An acceptor in a spherical valence band without spin–orbit coupling under uniaxial strain

The Luttinger parameters are γ₁ = 1 and γ₂ = γ₃ = 0.4. With spin-1 matrices J, in effective atomic units, H = 1.3p² − 1.2(p·J)² − 0.25J_z² − 1/r. Enclose E, the lowest level with F_z = L_z + J_z = 1 and odd parity, in the 3D continuum.

Bounds are rounded outwards (lower ones down, upper ones up). Gaps and percentages come from the printed numbers.

The bands' inverse masses are 0.2 and 2.6. At p = 0 the states J_z = 1, 0, −1 have energies −0.25, 0 and −0.25, so the lowest edge is E₀ = −0.25. The kinetic energy is ½p·Gp for a 9×9 matrix G, whose symmetric choice has eigenvalues −1 (×3), 1.4 (×5) and 5. The momenta commute, so 1.2iε_abc J_c can be added to G_ab for free, which makes them 0.2 (×8) and 7.4.

The kinetic energy is at least 0.1p², and the sector's lowest Coulomb level has n = 2, so E ≥ −1/(2·0.2·2²) − 0.25 ≥ −0.8750. From above, the trial function r e^(−λr) with nℓ, m, spin = 2p, 0, 1 has ⟨H⟩ = 0.34λ² − 0.5λ − 0.25, and λ = 0.74 gives E ≤ −0.4338.

To prove E ≥ ε, show that H − ε has no negative eigenvalue. For a share t of the kinetic energy, write H − ε = [t(p² + λ²)/2 − 1/r] + W. The bracket is diagonal in the Sturmians, which are Coulomb functions with the common exponent λ and ⟨1/r⟩ = 1. Its entries are tλn − 1, with n = radial nodes + ℓ + 1, so only the first few are negative. W is a sum of squares ‖Xψ‖². Projecting each Xψ on a few Sturmians can only lower it, and leaves a finite matrix (Bazley–Fox).

Take t = 0.19, λ = 2.6 and ε = −0.8923, so that W = ½p·(G − 0.19)p + diag(0.0001, 0.2501, 0.0001). Drop the last term, which is positive. Let c₁ to c₉ be ψ's coefficients on (nℓ, m, spin) = (2p, 1, 0), (2p, 0, 1), (3p, 1, 0), (3p, 0, 1), (4p, 1, 0), (4p, 0, 1), (4f, 2, −1), (4f, 1, 0), (4f, 0, 1). The bracket is nonnegative on all others, and on these it gives
  −0.012c₁² − 0.012c₂² + 0.482c₃² + 0.482c₄² + 0.976c₅² + 0.976c₆² + 0.976c₇² + 0.976c₈² + 0.976c₉².
Projected on n ≤ 3, the term in p·(G − t)p adds
  1.063(c₁ + (45/46)c₂ + 0.004076c₃ − 0.3136c₅ − (9√10/92)c₆ + (45√3/46)c₇ − (9√15/23)c₈ + (27√10/92)c₉)²
  + 0.04572(c₂ − 0.09272c₃ + 0.09478c₄ − 0.05864c₅ − 0.2563c₆ + (45√3/91)c₇ − (18√15/91)c₈ + 0.4691c₉)²
  + 0.01259(c₃ + (3/94)c₄ + (√10/5)c₅ + 0.02018c₆ − (8√3/47)c₇ + 0.2637c₈ − 0.1615c₉)²
  + 0.01258(c₄ + (√10/5)c₆ − (16√3/97)c₇ + 0.2555c₈ − 0.1565c₉)²
  + 0.006500(c₅)²
  + 0.006500(c₆)²
  + 0.05166(c₇ − 0.5568c₈ + 0.3410c₉)²
  + 0.02921(c₈ − 0.2036c₉)²
  + 0.02193(c₉)².
The sum has the diagonal 1.05, 1.05, 0.495, 0.495, 1.09, 1.09, 4.12, 3.49, 1.93. Eliminating c₉ down to c₁ gives the pivots 1.93, 2.28, 1.70, 1.00, 1.00, 0.495, 0.495, 0.144, 0.021. With no negative pivots, E ≥ −0.8923.

Now every square is projected on n ≤ N + 1 and ℓ ≤ max ℓ + 1. The upper bound is Rayleigh–Ritz's on n ≤ N, with its own λ, and both are checked in interval arithmetic.
N | max ℓ | functions | λ | t | lower | upper | gap/binding | seconds, given λ
2 | 1 | 2 | 2.3 | 0.198 | −0.8010 | −0.755 | 0.085 | 0.09
3 | 2 | 4 | 2.2 | 0.198 | −0.7952 | −0.759 | 0.067 | 0.07
4 | 3 | 9 | 2.2 | 0.199 | −0.79323 | −0.7910 | 0.0041 | 0.08
6 | 5 | 22 | 2.2 | 0.199 | −0.792897 | −0.79262 | 5.1e-4 | 0.09
8 | 6 | 38 | 2.2 | 0.199 | −0.792853 | −0.792796 | 1.1e-4 | 0.09
11 | 7 | 74 | 2.2 | 0.199 | −0.7928387 | −0.7928258 | 2.4e-5 | 0.1
15 | 8 | 118 | 2.2 | 0.199 | −0.7928345 | −0.7928322 | 4.2e-6 | 0.1
21 | 9 | 220 | 2.2 | 0.199 | −0.79283330 | −0.79283286 | 8.1e-7 | 0.4
The binding energy obeys 0.54283286 ≤ E₀ − E ≤ 0.54283330, and relative gaps use its lower end. The earlier lower bounds fall short of the best upper one by 15% (heaviest mass) and 18% (the worked projection).

Keeping only the lowest angular momenta, at N = 11 and the same λ, with t searched afresh:
max ℓ | its weight in ψ at N = 21 (uncertified) | lower | upper
1 | 0.95508 | −0.8012 | −0.759
3 | 0.04469 | −0.792882 | −0.79254
5 | 2.3e-4 | −0.7928389 | −0.7928245

The best Ritz function's moments (uncertified), with the first trial's in brackets, are ⟨1/r⟩ ≈ 1.18 (0.370), ⟨r⟩ ≈ 1.08 (3.38), ⟨p²⟩ ≈ 5.87 (0.548), ⟨J_z⟩ ≈ 0.750 (1.00) and ⟨J_z²⟩ ≈ 0.803 (1.00).

Other levels, bounded the same way:
sector | level | lower | upper | level − E ≥ | ≤
F_z = 1, even | 1 | −1.84833 | −1.84820 | −1.05550 | −1.05536
F_z = 0, even | 1 | −1.65063 | −1.65043 | −0.85780 | −0.85759
F_z = 0, odd | 1 | −0.87504 | −0.87499 | −0.08221 | −0.08215

Varying the coefficient of J_z²:
coefficient of J_z² | E₀ | binding at least | at most
0 | 0 | 0.62499 | 0.62504
−0.125 | −0.125 | 0.57427 | 0.57430
−0.25 | −0.25 | 0.54283 | 0.54284
−0.5 | −0.5 | 0.50908 | 0.50910
−1 | −1 | 0.47926 | 0.47928